Density-matrix bounds for methylmagnesium chloride (CH₃MgCl) as the Mg–C bond stretches, (10e, 9o)

The model geometry is C3v, with these bond lengths in Å: Mg–C 2.08; Mg–Cl 2.21; each C–H 1.10. Angles: C–Mg–Cl 180°, H1–C–Mg 111°. From there Mg–C is set to r = 1.8, 2.08, 2.5, 3, 3.5, 4.2 and 5.2 Å, the pieces moving rigidly. At each point H is the Coulomb Hamiltonian of 10 electrons in the 9 natural orbitals of a ¹A′ CASSCF/cc-pVDZ solution, with 14 inner orbitals (11 a′, 3 a″) kept full. This finite model is defined by its integrals in double precision, and its lower bounds say nothing about the continuum.

Orbitals at 2.08 Å (Cs labels; main atomic weights; outer means beyond the valence shells):
1 (a′): Cl 3s
2 (a′), 3 (a″): Cl 3p
4 (a′): on Cl; Cl 3p 82%
5 (a′): σ(Mg–C); C 2p 58%, C 2s 15%
6 (a′): σ*(Mg–C); Mg 3s 48%, C 2p 15%, non-valence 14%
7 (a′), 8 (a′), 9 (a″): outer Cl d

E(r) is H's lowest singlet eigenvalue, in millihartree (mEh) from −698.803 hartree. The correlation energy will mean its depth below the restricted Hartree–Fock solution of H that is reached from Φ, the closed-shell determinant of these orbitals with most weight in that state. How do the lower bounds hold up along this path, and do MP2 or coupled cluster fall below them?

Energy bounds are rounded outwards (lower ones down, upper ones up), and MP2, CCSD and CCSD(T) energies towards E. The bounds' gaps, and the percentages that follow, come from the printed numbers.

⟨H⟩ is linear in the one- and two-electron density matrices (the moments), so its minimum under conditions that every state obeys is a lower bound, here certified in interval arithmetic. The minimizing moments are called the optimum. With annihilators a, occupations n = a†a and their total N, ⟨B†B⟩ ≥ 0 for any linear combination B of monomials aa (D), a†a† (Q) or a†a (G). For aaa (T1) or a†aa (T2), the three-electron terms cancel in ⟨B†B + BB†⟩ ≥ 0. The moments are spin-invariant, and obey the sum rules ⟨X(N − 10)⟩ = ⟨XS_z⟩ = 0 for X = 1 or a†a.

Full CI gives the trial state Ψ (¹A′), which is numerically exact, so the gaps below are the lower bounds' own slack.
r | natural occupations | weight of Φ | correlation energy | E ≤
1.8 Å | 2.00 1.99 1.99 1.98 1.98 0.02 0.02 0.01 0.01 | 0.97 | 62.6 | −37.683
2.08 Å | 2.00 1.99 1.99 1.98 1.97 0.03 0.02 0.01 0.01 | 0.96 | 64.9 | −64.966
2.5 Å | 2.00 1.99 1.99 1.98 1.94 0.07 0.02 0.01 0.01 | 0.95 | 71.8 | −50.402
3 Å | 2.00 1.99 1.99 1.98 1.83 0.17 0.02 0.01 0.01 | 0.90 | 86.3 | −18.747
3.5 Å | 2.00 1.99 1.99 1.98 1.65 0.35 0.02 0.01 0.01 | 0.81 | 108 | 4.165
4.2 Å | 2.00 1.99 1.99 1.98 1.36 0.64 0.02 0.01 0.01 | 0.67 | 146 | 18.406
5.2 Å | 2.00 1.99 1.99 1.98 1.12 0.88 0.02 0.01 0.01 | 0.55 | 190 | 22.803

Lower bounds, with each gap as a share of the correlation energy:
r | DQ | DQG | DQG+T1 | DQG+T1+T2
1.8 Å | −253 (344%) | −43.11 (8.7%) | −39.249 (2.5%) | −37.744 (0.097%)
2.08 Å | −290 (347%) | −70.55 (8.6%) | −66.594 (2.5%) | −65.030 (0.099%)
2.5 Å | −335 (396%) | −56.31 (8.2%) | −52.187 (2.5%) | −50.474 (0.10%)
3 Å | −393 (434%) | −25.16 (7.4%) | −20.77 (2.3%) | −18.829 (0.095%)
3.5 Å | −402 (376%) | −2.64 (6.3%) | 1.97 (2.0%) | 4.076 (0.082%)
4.2 Å | −394 (282%) | 11.46 (4.8%) | 16.12 (1.6%) | 18.316 (0.062%)
5.2 Å | −380 (212%) | 15.96 (3.6%) | 20.53 (1.2%) | 22.719 (0.044%)
mean seconds | 0.7 | 1.1 | 2.6 | 22

Next is the DQG optimum, uncertified. An eigenvalue is the least value of a condition's mean square over B with coefficients of norm 1 (– if above −10⁻⁵).
r | DQG gap | largest difference from Ψ's occupations | T1 eigenvalue | T2 eigenvalue | gap closed by T1
1.8 Å | 5.427 | 0.0037 | −0.0040 | −0.0058 | 71%
2.08 Å | 5.584 | 0.0038 | −0.0041 | −0.0060 | 71%
2.5 Å | 5.908 | 0.0042 | −0.0045 | −0.0064 | 70%
3 Å | 6.413 | 0.0061 | −0.0049 | −0.0066 | 68%
3.5 Å | 6.805 | 0.0071 | −0.0049 | −0.0070 | 68%
4.2 Å | 6.946 | 0.0058 | −0.0050 | −0.0071 | 67%
5.2 Å | 6.843 | 0.0060 | −0.0051 | −0.0082 | 67%

At 2.08 Å, Ψ has the leading weights |222220000⟩ 0.963, |222202000⟩ 0.013, |212120110⟩ 0.0037 (digits are occupations of that point's natural orbitals, in order). The DQG optimum violates T2, for example on orbitals 2 [Cl 3p], 4 [on Cl] and 7, 8 [outer Cl d]. Take B₁ = a†₈↓a₈↑a₄↑ and B₂ = a†₇↓a₈↑a₂↑ (braces are anticommutators).
rounded mean of | Ψ | DQG
{B₁†, B₁} = n₄↑n₈↑(1−n₈↓) + (1−n₄↑)(1−n₈↑)n₈↓ = n₈↓ + n₄↑n₈↑ − n₄↑n₈↓ − n₈↑n₈↓ | 0.0031 | 0.0018
{B₂†, B₂} = n₂↑(1−n₇↓)n₈↑ + (1−n₂↑)n₇↓(1−n₈↑) | 0.0024 | −0.0001
{B₁†, B₂} = −[n₈↑ + (1−n₈↑)]a†₄↑a†₇↓a₈↓a₂↑ = −a†₄↑a†₇↓a₈↓a₂↑ | 0.0016 | 0.0025
The last column's −0.0001 for B₂ is already impossible, and the cross term makes it worse. For B = B₁ − B₂, ⟨B†B + BB†⟩ = 0.0018 − 0.0001 − 2×0.0025 = −0.0033, against 0.0023 in Ψ. Alone, this 2×2 block gives E ≥ −70.31, closing 4.3% of the gap.

That optimum also violates T1, for example on orbitals 2 [Cl 3p], 4 [on Cl] and 7, 8 [outer Cl d]. Take B₁ = a₇↑a₄↓a₂↑ and B₂ = a₈↑a₂↓a₂↑.
rounded mean of | Ψ | DQG
{B₁†, B₁} = n₂↑n₄↓n₇↑ + (1−n₂↑)(1−n₄↓)(1−n₇↑) = 1 − n₂↑ − n₄↓ − n₇↑ + n₂↑n₄↓ + n₂↑n₇↑ + n₄↓n₇↑ | 0.0046 | 0.0053
{B₂†, B₂} = n₂↑n₂↓n₈↑ + (1−n₂↑)(1−n₂↓)(1−n₈↑) | 0.0024 | −0.0003
{B₁†, B₂} = [n₂↑ + (1−n₂↑)]a†₄↓a†₇↑a₈↑a₂↓ = a†₄↓a†₇↑a₈↑a₂↓ | −0.0016 | −0.0025
The last column's −0.0003 for B₂ is already impossible, and the cross term makes it worse. For B = B₁ + 2B₂, ⟨B†B + BB†⟩ = 0.0053 − 4×0.0003 − 4×0.0025 = −0.0059, against 0.0078 in Ψ. Alone, this 2×2 block gives E ≥ −70.47, closing 1.4% of the gap.

At 4.2 Å, where the DQG gap is largest in mEh, Ψ has the leading weights |222220000⟩ 0.667, |222202000⟩ 0.311, |212120110⟩ 0.0028. The DQG optimum violates T2, for example on orbitals 2 [Cl 3p], 4 [on Cl] and 7, 8 [outer Cl d]. Take B₁ = a†₈↓a₈↑a₄↑ and B₂ = a†₇↓a₈↑a₂↑.
rounded mean of | Ψ | DQG
{B₁†, B₁} = n₄↑n₈↑(1−n₈↓) + (1−n₄↑)(1−n₈↑)n₈↓ = n₈↓ + n₄↑n₈↑ − n₄↑n₈↓ − n₈↑n₈↓ | 0.0030 | 0.0011
{B₂†, B₂} = n₂↑(1−n₇↓)n₈↑ + (1−n₂↑)n₇↓(1−n₈↑) | 0.0024 | −0.0007
{B₁†, B₂} = −[n₈↑ + (1−n₈↑)]a†₄↑a†₇↓a₈↓a₂↑ = −a†₄↑a†₇↓a₈↓a₂↑ | −0.0017 | −0.0026
The last column's −0.0007 for B₂ is already impossible, and the cross term makes it worse. For B = B₁ + B₂, ⟨B†B + BB†⟩ = 0.0011 − 0.0007 − 2×0.0026 = −0.0048, against 0.0020 in Ψ. Alone, this 2×2 block gives E ≥ 12.00, closing 7.8% of the gap.

That optimum also violates T1, for example on orbitals 5 [σ(Mg–C)] and 6 [σ*(Mg–C)]. For B = a₆↓a₆↑a₅↑, {B†, B} = n₅↑n₆↑n₆↓ + (1−n₅↑)(1−n₆↑)(1−n₆↓) = 1 − n₅↑ − n₆↑ − n₆↓ + n₅↑n₆↑ + n₅↑n₆↓ + n₆↑n₆↓ has the rounded mean 0.000 in Ψ, but −0.002 in that optimum. Alone, this inequality gives E ≥ 11.54, closing 1.2% of the gap.

At 5.2 Å, Ψ has the leading weights |222220000⟩ 0.549, |222202000⟩ 0.429, |212120110⟩ 0.0023. The DQG optimum violates T1, for example on orbitals 2 [Cl 3p] and 8 [outer Cl d]. For B = a₈↑a₂↓a₂↑, {B†, B} = n₂↑n₂↓n₈↑ + (1−n₂↑)(1−n₂↓)(1−n₈↑) = 1 − n₂↑ − n₂↓ − n₈↑ + n₂↑n₂↓ + n₂↑n₈↑ + n₂↓n₈↑ has the mean 0.0024 in Ψ, but −0.0016 in that optimum. Alone, this inequality gives E ≥ 16.04, closing 1.2% of the gap.

MP2, CCSD (iterated from the CISD amplitudes) and CCSD(T) are floating-point values for the same H, on the restricted Hartree–Fock solution that Φ relaxes to. A value below a lower bound is marked with the first rung that shows it. A ? means that the printed bounds do not decide. Unmarked values lie above E.
r | HOMO–LUMO gap (hartree) | MP2 | CCSD | CCSD(T)
1.8 Å | 0.92 | −26.7 | −37.36 | −37.589
2.08 Å | 0.82 | −52.8 | −64.64 | −64.870
2.5 Å | 0.60 | −34.2 | −50.05 | −50.304
3 Å | 0.42 | 6.3 | −18.34 | −18.643
3.5 Å | 0.31 | 42.3 | 4.68 | 4.257
4.2 Å | 0.22 | 74.8 | 19.11 | 18.389 ?
5.2 Å | 0.15 | 82.4 | 23.66 | 22.54 < DQG+T1+T2
CCSD(T) is below this H's exact energy at 5.2 Å, by at least 22.719 − 22.54 = 0.179 mEh (0.094% of the correlation energy).

One point's lower bound and another's upper bound enclose E(5.2 Å) − E(2.08 Å), which the trial energies put at 87.769.
conditions | at least | at most | width over that
DQG | 15.96 − (−64.966) = 80.926 | 22.803 − (−70.55) = 93.353 | 14%
DQG+T1 | 20.53 − (−64.966) = 85.496 | 22.803 − (−66.594) = 89.397 | 4.4%
DQG+T1+T2 | 22.719 − (−64.966) = 87.685 | 22.803 − (−65.030) = 87.833 | 0.17%
DQG proves that 2.08 Å is the lowest of these points in this orbital space, whereas DQ cannot rule out 1.8 Å, 2.5 Å, 3 Å, 3.5 Å, 4.2 Å or 5.2 Å.